Bounds on the spin states of a ligand-bridged chain of ions of spin 1/2, 1 and 1/2, with a hole

The cluster has six orbitals and seven electrons, with model parameters in eV:
- ions A and C: orbital d₁ at ε = −3; U = 5
- ligands L and M: orbital p at ε = −4; U = 4
- ion B: orbitals d₁ and d₂ at ε = −6.4; U = 5, J = 0.8
Each atom has Σ εᵢnᵢ + U Σ nᵢ↑nᵢ↓, plus Kanamori's (U − 5J/2)nᵢnⱼ − 2J Sᵢ·Sⱼ + J(c†ᵢ↑c†ᵢ↓cⱼ↓cⱼ↑ + h.c.) for each pair of its orbitals. The hopping −t Σσ (c†ᵢσ cⱼσ + h.c.) has t = 0.6 for A(d₁)–L(p), B(d₁)–L(p), B(d₁)–M(p) and C(d₁)–M(p).

E(S) is this finite model's lowest energy with total spin S, measured from −24.2 eV, the rounded minimum without hopping. Which spin is lowest, and how much of the Hilbert space does a proof need?

Bounds are rounded outwards (lower ones down, upper ones up, after a tiny safety margin that can shift even round values). Differences and percentages come from the printed numbers.

Write n(s) for an atom with n electrons and spin s. The atomic multiplets used below are
- A and C: 0(0) at 0; 1(1/2) at −3; 2(0) at −1
- L and M: 0(0) at 0; 1(1/2) at −4; 2(0) at −4
- B: 1(1/2) at −6.4; 2(1) at −10.2; 2(0) at −8.6; 3(1/2) at −8.2

Sort the states of spin S into classes by the multiplet on each atom, merging classes that differ by a symmetry of the bond pattern. If a state's parts have lengths xₖ, then ⟨H⟩ ≥ Σ fₖxₖ² − 2Σ τₖₗxₖxₗ, where fₖ is class k's atomic energy and τₖₗ, for l < k, is the norm of the hopping between two classes. So this comparison matrix's lowest eigenvalue bounds E(S) from below. H also conserves the parity of the electron count in each of {A(d₁), L(p), B(d₁), M(p), C(d₁)} and B(d₂), so each parity sector can have its own matrix, and E(S) is at least the least of their bounds. Numerically a lowest state lies in (even, odd) for S = 1/2, 3/2 and 5/2. There the matrix has 33 classes for S = 1/2, 21 classes for S = 3/2 and three classes for S = 5/2, of which the table lists the main ones.

class | A L B M C | f | τ to earlier rows, S = 1/2 | τ to earlier rows, S = 3/2 | τ to earlier rows, S = 5/2 | x² at the bound, S = 1/2 | true weight
1 | 1(1/2) 2(0) 2(1) 1(1/2) 1(1/2) | 0 | – | – | – | 0.681 | 0.741
2 | 1(1/2) 2(0) 2(0) 1(1/2) 1(1/2) | 1.6 | – | – | no such state | 0.031 | 0.011
3 | 1(1/2) 1(1/2) 3(1/2) 1(1/2) 1(1/2) | 2 | 0.849 to 1, 0.735 to 2 | 0.849 to 1, 0.735 to 2 | 0.849 to 1 | 0.106 | 0.084
4 | 2(0) 1(1/2) 2(1) 1(1/2) 1(1/2) | 2 | 0.600 to 1 | 0.600 to 1 | 0.600 to 1 | 0.050 | 0.055
5 | 1(1/2) 2(0) 2(1) 2(0) 0(0) | 3 | 0.849 to 1 | 0.849 to 1 | no such state | 0.038 | 0.038
6 | 2(0) 1(1/2) 2(0) 1(1/2) 1(1/2) | 3.6 | 0.600 to 2 | 0.600 to 2 | no such state | 0.002 | 0.0008
7 | 1(1/2) 2(0) 1(1/2) 2(0) 1(1/2) | 3.8 | 1.04 to 1, 0.600 to 2 | 1.04 to 1, 0.600 to 2 | no such state | 0.042 | 0.031
8 | 1(1/2) 2(0) 2(0) 2(0) 0(0) | 4.6 | 0.849 to 2 | no such state | no such state | 0.002 | 0.0002
9 | 1(1/2) 1(1/2) 3(1/2) 2(0) 0(0) | 5 | 1.20 to 3, 0.600 to 5, 0.600 to 8 | 0.849 to 3, 0.600 to 5 | no such state | 0.008 | 0.006
10 | 2(0) 1(1/2) 2(1) 2(0) 0(0) | 5 | 0.849 to 4, 0.600 to 5 | 0.849 to 4, 0.600 to 5 | no such state | 0.003 | 0.003
11 | 2(0) 1(1/2) 1(1/2) 2(0) 1(1/2) | 5.8 | 0.735 to 4, 0.424 to 6, 0.849 to 7 | 0.735 to 4, 0.424 to 6, 0.849 to 7 | no such state | 0.004 | 0.003
12 | 1(1/2) 2(0) 3(1/2) 0(0) 1(1/2) | 6 | 0.735 to 1, 0.424 to 2 | 0.735 to 1, 0.424 to 2 | no such state | 0.010 | 0.007
13 | 2(0) 0(0) 2(1) 2(0) 1(1/2) | 6 | 0.849 to 1, 0.600 to 11 | 0.849 to 1, 0.600 to 11 | no such state | 0.013 | 0.012
14 | 2(0) 0(0) 3(1/2) 1(1/2) 1(1/2) | 8 | 1.20 to 3, 0.735 to 4, 0.424 to 6, 0.600 to 13 | 0.849 to 3, 0.735 to 4, 0.424 to 6, 0.600 to 13 | no such state | 0.005 | 0.004
the rest | … | … | … | … | … | 0.005 | 0.004

With their entries unrounded, the whole matrices' lowest eigenvalues are at least −1.160, −1.112 and −0.443. Next, keep all states below a cut in f. Alone they give an upper bound. Keeping their coupling to the rest, whose own block is replaced by floors from its comparison matrix, gives a lower bound. For S = 1/2 the cuts keep 6, 30, 92, 174 and 208 of 210 states. The last row is a verified diagonalization, and the others took 0.6 s in all.

method | E(1/2) | E(3/2) | E(5/2)
classes by charge alone | ≥ −1.308 | ≥ −1.249 | ≥ −0.443
classes by multiplet | ≥ −1.229 | ≥ −1.165 | ≥ −0.443
classes by multiplet and parity | ≥ −1.160 | ≥ −1.112 | ≥ −0.443
cut at 1 eV | [−1.160, 0.001] | [−1.112, 0.001] | [−0.443, 0.001]
cut at 3 eV | [−1.149, −0.442] | [−1.062, −0.442] | [−0.443, −0.442]
cut at 6 eV | [−0.939, −0.756] | [−0.895, −0.744] | [−0.443, −0.442]
cut at 10 eV | [−0.926, −0.922] | [−0.895, −0.894] | [−0.443, −0.442]
cut at 16 eV | [−0.926, −0.925] | [−0.895, −0.894] | [−0.443, −0.442]
all states | [−0.9257, −0.9256] | [−0.8944, −0.8943] | [−0.4423, −0.4422]

For S = 1/2 the multiplet bound in the sector shown misses the last row's upper end by 0.2344 eV, or 25% of |E(1/2)|, which measures the gain from hopping. Making the true state's couplings between classes all negative changes nothing, so the slack comes from its parts not attaining the norms and floors. The ground state is a doublet, and the quartet is 31.2 to 31.4 meV higher. Given its upper bound, the rows down to the cut at 6 eV already exclude the other spins shown.

With every hopping scaled, the bound by multiplet and parity and a numerical eigenvector give these brackets.

factor | E(1/2) | E(3/2) | E(5/2) | width/|E(1/2)|
0.25 | [−0.080, −0.063] | [−0.079, −0.062] | [−0.03320, −0.03319] | 27%
0.5 | [−0.312, −0.248] | [−0.308, −0.244] | [−0.12695, −0.12694] | 26%
1.5 | [−2.352, −1.897] | [−2.195, −1.793] | [−0.85203, −0.85202] | 24%
2 | [−3.739, −3.059] | [−3.422, −2.834] | [−1.30652, −1.30651] | 22%